Is there a bond in the 13qπ state of BH⁵⁺?

An electron in ℝ³ has H = −½Δ − 5/r_A − 1/r_B in atomic units, with A and B fixed R apart. In ξ = (r_A+r_B)/R and η = (r_B−r_A)/R, the level that becomes 13q in the united atom, 13qπ, has axial angular momentum m = 1, no node in ξ and 11 nodes in η. With its energy E(R), does W = E + 5/R have a well, or dip under its limit at infinite R?

Bounds are rounded outwards (lower ones down, upper ones up), with the well's depth rounded down and distances after "good to" up. The percentage comes from the printed numbers.

The levels 2pπ, 3dπ, … differ only in η nodes and never cross. At large R the first 11 go to A's n = 2 to 11 and B's n = 2, so 13qπ ends at −25/288 on A, with n = 12 and parabolic numbers n₁ = 0, n₂ = 10. There W ≈ −0.08681 + 4/R − 36/R² − 1316/R³ (uncertified), which repels at long range through the charges 1 and 4 of the fragments.

With E = −2p²/R², 2r_Ar_B(H−E) is the sum of X = −∂(ξ²−1)∂ + 1/(ξ²−1) + p²(ξ²−1) − 6Rξ on ξ > 1 and Y = −∂(1−η²)∂ + 1/(1−η²) + p²(1−η²) − 4Rη on |η| < 1. X's lowest eigenvalue α and Y's twelfth β grow with p and cancel at the level, so 13qπ lies above a trial energy exactly when α + β > 0 there. On Laguerre and Legendre series, X and Y are diagonal plus a sum of squares. Dropping the squares beyond a cut gives exact floors under α and β, and zeroing the coefficients beyond it gives ceilings.
An uncertified scan of the curve suggests three distances, and their energies the trial value W = −0.059, where p² = 2.5R + 0.0295R²:
R = 60, p² ≈ 256.20: α ≥ −321 and β ≥ 330, so α + β ≥ 9.
R = 80, p² ≈ 388.80: α ≤ −427.2 and β ≤ 426.4, so α + β ≤ −0.8.
R = 100, p² ≈ 545.00: α ≥ −534 and β ≥ 535, so α + β ≥ 1.
So W is under −0.059 at 80 but above it at 60 and 100, and has a minimum between. Shorter cuts at N Laguerre and L Legendre terms show how many that takes:
N | L | W(60) ≥ | W(80) ≤ | W(100) ≥ | well? | time
2 | 19 | −0.1062 | −0.0448 | −0.4417 | undecided | 10 ms
2 | 21 | −0.0813 | −0.0491 | −0.2647 | undecided | 20 ms
2 | 24 | −0.0695 | −0.0557 | −0.1474 | undecided | 20 ms
3 | 27 | −0.0528 | −0.0595 | −0.0901 | undecided | 20 ms
3 | 30 | −0.0528 | −0.0596 | −0.0582 | yes | 20 ms
4 | 30 | −0.0522 | −0.0596 | −0.0581 | yes | 20 ms

Closer triples narrow it. W(78) is at least 0.00032 under W(76) and 0.00014 under W(80). W(78) is at least 3.5×10⁻⁶ under W(77.8) and 1.9×10⁻⁶ under W(78.2). W(78.02) is at least 3.4×10⁻⁸ under W(78) and 2.0×10⁻⁸ under W(78.04). So a minimum lies within 0.02 of 78.02, where W ≤ −0.0598.

Here are more enclosures along 13qπ. The kinetic energy T, and W's slope, which the virial theorem gives as −(W+T)/R from unrounded values, are uncertified.
R | E | W + 25/288 | T | slope
47 | [−0.1383, −0.1382] | [0.0548, 0.0550] | 0.154 | −0.0026
62 | [−0.1342, −0.1341] | [0.0332, 0.0334] | 0.0937 | −0.00065
78 | [−0.1240, −0.1239] | [0.0269, 0.0271] | 0.0600 | −3×10⁻⁶
98 | [−0.1092, −0.1091] | [0.0286, 0.0288] | 0.0524 | 5.9×10⁻⁵
120 | [−0.0989, −0.0988] | [0.0295, 0.0297] | 0.0537 | 2.9×10⁻⁵
200 | [−0.0930, −0.0929] | [0.0188, 0.0190] | 0.0854 | −8.8×10⁻⁵

To cover the gaps between these points, note that the product RE falls as R grows, with slope −T. So a floor under E at R keeps W ≥ −0.062 inwards as far as (RE + 5)/(−0.062):
E(120) ≥ −0.0989 gives RW ≥ −6.868, good to 110.8.
E(110.8) ≥ −0.1027 gives RW ≥ −6.37916, good to 102.9.
E(102.9) ≥ −0.1065 gives RW ≥ −5.95885, good to 96.2.
E(96.2) ≥ −0.1103 gives RW ≥ −5.61086, good to 90.5.
E(90.5) ≥ −0.1139 gives RW ≥ −5.30795, good to 85.7.
E(85.7) ≥ −0.1174 gives RW ≥ −5.06118, good to 81.7.
E(81.7) ≥ −0.1207 gives RW ≥ −4.86119, good to 78.5.
E(78.5) ≥ −0.1235 gives RW ≥ −4.69475, good to 75.8.
E(75.8) ≥ −0.1254 gives RW ≥ −4.50532, good to 72.7.
E(72.7) ≥ −0.1272 gives RW ≥ −4.24744, good to 68.6.
E(68.6) ≥ −0.1298 gives RW ≥ −3.90428, good to 63.
E(63) ≥ −0.1336 gives RW ≥ −3.4168, good to 55.2.
E(55.2) ≥ −0.138 gives RW ≥ −2.6176, good to 43.
E(43) ≥ −0.136 gives RW ≥ −0.848, good to 14.
E(14) ≥ −0.109 gives RW ≥ 3.474, good to 0.
That is 15 steps. W ≥ −0.0602 takes 31 steps (0.6 s). W ≥ −0.05987 takes 58 steps (1.1 s).

So the least W for R ≤ 120 is in [−0.05987, −0.0598], a gap of 2.7% of the depth 0.00259 that comes next. Leaving the well outwards costs at least 0.00259 hartree, as W(120) ≥ −0.05721. Its bottom is at least 0.026 above −25/288, so this well is only metastable.